Free energy of a spin-1/2 Heisenberg cluster on the Grötzsch graph

Quantum spins a, b, c, d, e, f, g, h, i, j, k of size 1/2 have H = ΣJ S·S′ = −2 (a·b + a·d + a·g + a·i + b·c + b·f + b·h + c·e + c·g + c·j + d·e + d·f + d·j + e·h + e·i) + f·k + g·k + h·k + i·k + j·k. With ħ and Boltzmann's constant 1, bound F = −T ln Z at T = 2.

Bounds are rounded outwards (lower ones down, upper ones up), and the gaps between them come from the printed numbers.

There are 2¹¹ = 2048 states. With X = S(S + 1) = 3/4, the means mₙ of Hⁿ over them are m₁ = 0, m₂ = ΣJ²XX′/3 = (15×4×(3/4)² + 5×(3/4)²)/3 = 195/16 and, with no triangles, m₃ = −ΣJ³XX′/6 = −(−15×8×(3/4)² + 5×(3/4)²)/6 = 345/32. Exact integer traces give the next ones as 105165/256, 228645/256, 87783375/4096, 585423195/8192.

Adding angular momenta, −2 b·(a + f + h) ≥ −3/2, −2 d·(a + f + j) ≥ −3/2, −2 a·(g + i) ≥ −1, −2 c·(b + g + j) ≥ −3/2, −2 e·(c + d + h + i) ≥ −2 and k·(f + g + h + i + j) ≥ −7/4, so H ≥ −37/4. Likewise −2 b·(a + f + h) ≤ 5/2, −2 d·(a + f + j) ≤ 5/2, −2 a·(g + i) ≤ 2, −2 c·(b + g + j) ≤ 5/2, −2 e·(c + d + h + i) ≤ 3 and k·(f + g + h + i + j) ≤ 5/4, so H ≤ 55/4.

Z/2048 is the mean over the spectrum of φ(x) = exp(−(1/2)x), whose derivatives alternate in sign. A Gauss, Radau or Lobatto rule replaces the spectrum by a few weighted nodes with the same first K moments. It fixes none, one or both of those two ends as nodes, and the others are the roots of an orthogonal polynomial. By Hermite's remainder it overestimates Z if it has a node at −37/4, and otherwise underestimates it.
K = 2: Radau gives (195/1564) φ(−37/4) + 0.8753 φ(195/148) ≈ 12.72 + 0.45, so F ≥ −20.406.
   Radau gives (605/644) φ(−39/44) + (39/644) φ(55/4) ≈ 1.463 + 6×10⁻⁵, so F ≤ −16.010.
K = 3: Lobatto gives 0.078785 φ(−37/4) + 0.8931 φ(141/368) + 0.02811 φ(55/4) ≈ 8.036 + 0.737 + 3×10⁻⁵, so F ≥ −19.593.
   Gauss, from the roots of 208x² − 184x − 2535, gives 0.56285 φ(−3.0767) + 0.43715 φ(3.9613) ≈ 2.621 + 0.060, so F ≤ −17.221.
K = 4: Radau, from the roots of 67856x² − 219616x − 616725, gives 0.02912 φ(−37/4) + 0.67567 φ(−1.8034) + 0.2952 φ(5.040) ≈ 2.970 + 1.665 + 0.024, so F ≥ −18.327.
   Radau, from the roots of 27408x² + 23200x − 291981, gives 0.44905 φ(−3.7145) + 0.5429 φ(2.868) + 0.008074 φ(55/4) ≈ 2.877 + 0.129 + 8×10⁻⁶, so F ≤ −17.450.
K = 5: Lobatto, from the roots of x² − 1.5984x − 9.7164, gives 0.02047 φ(−37/4) + 0.58789 φ(−2.4187) + 0.3877 φ(4.017) + 0.003912 φ(55/4) ≈ 2.088 + 1.970 + 0.052 + 4×10⁻⁶, so F ≥ −18.077.
   Gauss, from the roots of x³ − 1.57619x² − 32.3124x + 8.42854, gives 0.22485 φ(−5.0931) + 0.62155 φ(0.25813) + 0.15360 φ(6.4112) ≈ 2.870 + 0.546 + 0.006, so F ≤ −17.709.
K = 6: Radau, from the roots of x³ − 5.1425x² − 20.770x + 40.842, gives 0.0110678 φ(−37/4) + 0.37960 φ(−3.6414) + 0.51433 φ(1.5506) + 0.09500 φ(7.233) ≈ 1.1289 + 2.3445 + 0.2369 + 0.0026, so F ≥ −17.873.
   Radau, from the roots of x³ + 0.81335x² − 30.290x − 17.028, gives 0.16005 φ(−5.6449) + 0.6114 φ(−0.5595) + 0.2270 φ(5.391) + 0.001580 φ(55/4) ≈ 2.692 + 0.809 + 0.015 + 2×10⁻⁶, so F ≤ −17.763.

Twenty traces took 3 s. Gaps are relative to −T ln 2048 − F, which is 2.57 at the last row's midpoint, and some odd K are skipped.
K | F ≥ | F ≤ | gap
6 | −17.873 | −17.763 | 4.3%
7 | −17.844 | −17.809 | 1.4%
8 | −17.8267 | −17.8174 | 0.36%
9 | −17.8246 | −17.8224 | 0.086%
10 | −17.82351 | −17.82300 | 0.020%
12 | −17.823359 | −17.823340 | 0.00074%
14 | −17.82335294 | −17.82335246 | 1.9×10⁻⁵%
For the lower bound at K = 6, the bond-by-bond floor −45/4 gives −17.931, and the floor −9.11 from a certified diagonalization gives −17.870.

The susceptibility has χT = tr M²e^(−H/T)/Z, with M = ΣSᶻ. The same rules bound that trace, on the spectrum weighted by M², and it is divided by the opposite bound on Z. The mean of M² over all states is ΣX/3 = 11/4, that of M²H is (2/9)ΣJXX′ = −25/8, and higher powers of H give 2405/64, −1355/16, 1319255/1024, −7141335/2048. With K = 12:
T | F ≥ | F ≤ | χT ≥ | χT ≤
8 | −61.729 | −61.728 | 3.172 | 3.173
4 | −31.900 | −31.899 | 3.656 | 3.657
2 | −17.824 | −17.823 | 4.775 | 4.776
1 | −12.062 | −12.054 | 6.80 | 6.87
1/2 | −10.34 | −10.21 | 6.90 | 10.02